Bottom of the lowest band, from local energies, in a hexagonal lattice with space group P6̄m2

A particle in the infinite continuum has H = −∇² + V, where

V = 0.8 C₁ − 0.3 C₂
C₁ = cos z
C₂ = [sin x − sin y − sin(x − y)] cos z

The coordinates are the phases bᵢ·r of the cell's reciprocal basis, so ∇² = ∂x² + ∂x∂y + ∂y² + 0.5∂z², with energies in units of ħ²b₁²/2m. Reciprocal vectors G = (h, j, l) have integer entries, and |G|² = h² + hj + j² + 0.5l². Bound the least energy E₀, which is measured from V's mean.

Bounds are rounded outwards (lower ones down, upper ones up). Percentages come from the printed numbers.

Term by term V ≥ −(0.8×1 + 0.3×3) = −1.7, and subdividing the cell proves V ≥ v = −1.58. To improve on E₀ ≥ −1.58, write H = (∇ + ∇S)†·(∇ + ∇S) + ε, with S real and periodic. Here ε = V + ∇²S − |∇S|² is the local energy of exp(−S). The first term is nonnegative and annihilates exp(−S), so min ε ≤ E₀ ≤ max ε (Barta).

Build S from C₁ and C₂. Each symmetrized wave C below has −∇²C = tC, so its coefficient in ∇Cᵢ·∇Cⱼ is that in CᵢCⱼ times (tᵢ + tⱼ − t)/2.

wave | t | size at most
C₁ | 0.5 | 1
C₂ | 1.5 | 3
C₃ = cos x + cos y + cos(x − y) | 1 | 3
C₄ = sin x − sin y − sin(x − y) | 1 | 3
C₅ = cos 2z | 2 | 1
C₆ = cos(2x − y) + cos(x − 2y) + cos(x + y) | 3 | 3
C₇ = [cos x + cos y + cos(x − y)] cos 2z | 3 | 3
C₈ = [sin x − sin y − sin(x − y)] cos 2z | 3 | 3
C₉ = cos 2x + cos 2y + cos(2x − 2y) | 4 | 3
C₁₀ = [cos(2x − y) + cos(x − 2y) + cos(x + y)] cos 2z | 5 | 3
C₁₁ = [cos 2x + cos 2y + cos(2x − 2y)] cos 2z | 6 | 3

C₁² = 1/2 + (1/2) C₅, so |∇C₁|² = 1/4 − (1/4) C₅
C₁C₂ = (1/2) C₄ + (1/2) C₈, so ∇C₁·∇C₂ = (1/4) C₄ − (1/4) C₈
C₂² = 3/4 − (1/2) C₃ + (3/4) C₅ + (1/2) C₆ − (1/2) C₇ − (1/4) C₉ + (1/2) C₁₀ − (1/4) C₁₁, so |∇C₂|² = 9/8 − (1/2) C₃ + (3/8) C₅ + (1/8) C₉ − (1/2) C₁₀ + (3/8) C₁₁

For S = s₁C₁ + s₂C₂, ε has mean −0.25 s₁² − 1.125 s₂², and its terms include C₁ times 0.8 − 0.5 s₁ and C₂ times −0.3 − 1.5 s₂.

The coefficients 1.6 and −0.2 would make ∇²S cancel V. Tuned for a term-by-term estimate, S = −0.2 C₂ gives
ε = −0.045 + 0.8 C₁ + 0.02 C₃ − 0.015 C₅ − 0.005 C₉ + 0.02 C₁₀ − 0.015 C₁₁.
The waves add up to at most 0.9950 in size, so E₀ ≥ −1.040.

Tuned for the true minimum, S = 0.53 C₁ − 0.19 C₂ gives
ε = −0.1108375 + 0.535 C₁ − 0.015 C₂ + 0.01805 C₃ + 0.05035 C₄ + 0.0566875 C₅ − 0.05035 C₈ − 0.0045125 C₉ + 0.01805 C₁₀ − 0.0135375 C₁₁.
At (0, π, π), ε ≈ −0.679, and subdivision proves −0.682 ≤ ε ≤ 0.58 everywhere.

Since min ε is concave in S, it can be maximized numerically, and then proved by subdivision. The listed waves join S in order of their terms' sizes in the last ε above. The shortfall is measured from the upper end of −0.46630 ≤ E₀ ≤ −0.46629, which Ritz's method and a Schur complement give in 804 fully symmetric functions (the ground state is positive, so it has that symmetry).

waves in S | rounded coefficients of C₁, C₂ | E₀ ≥ | relative shortfall | time
C₁ and C₂ | 0.53, −0.19 | −0.681 | 46% | 32 ms
+ C₄, C₈ | 0.88, −0.18 | −0.572 | 23% | 0.1 s
+ C₃, C₅, C₁₀ | 1.0, −0.10 | −0.532 | 14% | 0.6 s
+ C₆, C₇, C₉, C₁₁ | 1.0, −0.13 | −0.495 | 6.2% | 3.2 s
+ 11 more from the previous row's ε | 1.1, −0.13 | −0.4755 | 2.0% | 0.9 s

The dual of the first row minimizes the energy over densities subject only to the uncertainty relation ⟨−∇²⟩ ≥ (1/16) ⟨C₁⟩²/⟨1/4 − (1/4) C₅⟩ and those for other mixtures of C₁ and C₂. These means are uncertified:

mean of | relaxed density | ground state
C₁ | −0.76 | −0.73
C₂ | 1.1 | 0.5
−∇² | 0.25 | 0.28

Second-order perturbation theory gives −0.8²×(1/2)/0.5 − 0.3²×(3/4)/1.5 ≈ −0.6850, which is provably too low, by about 47% of |E₀|.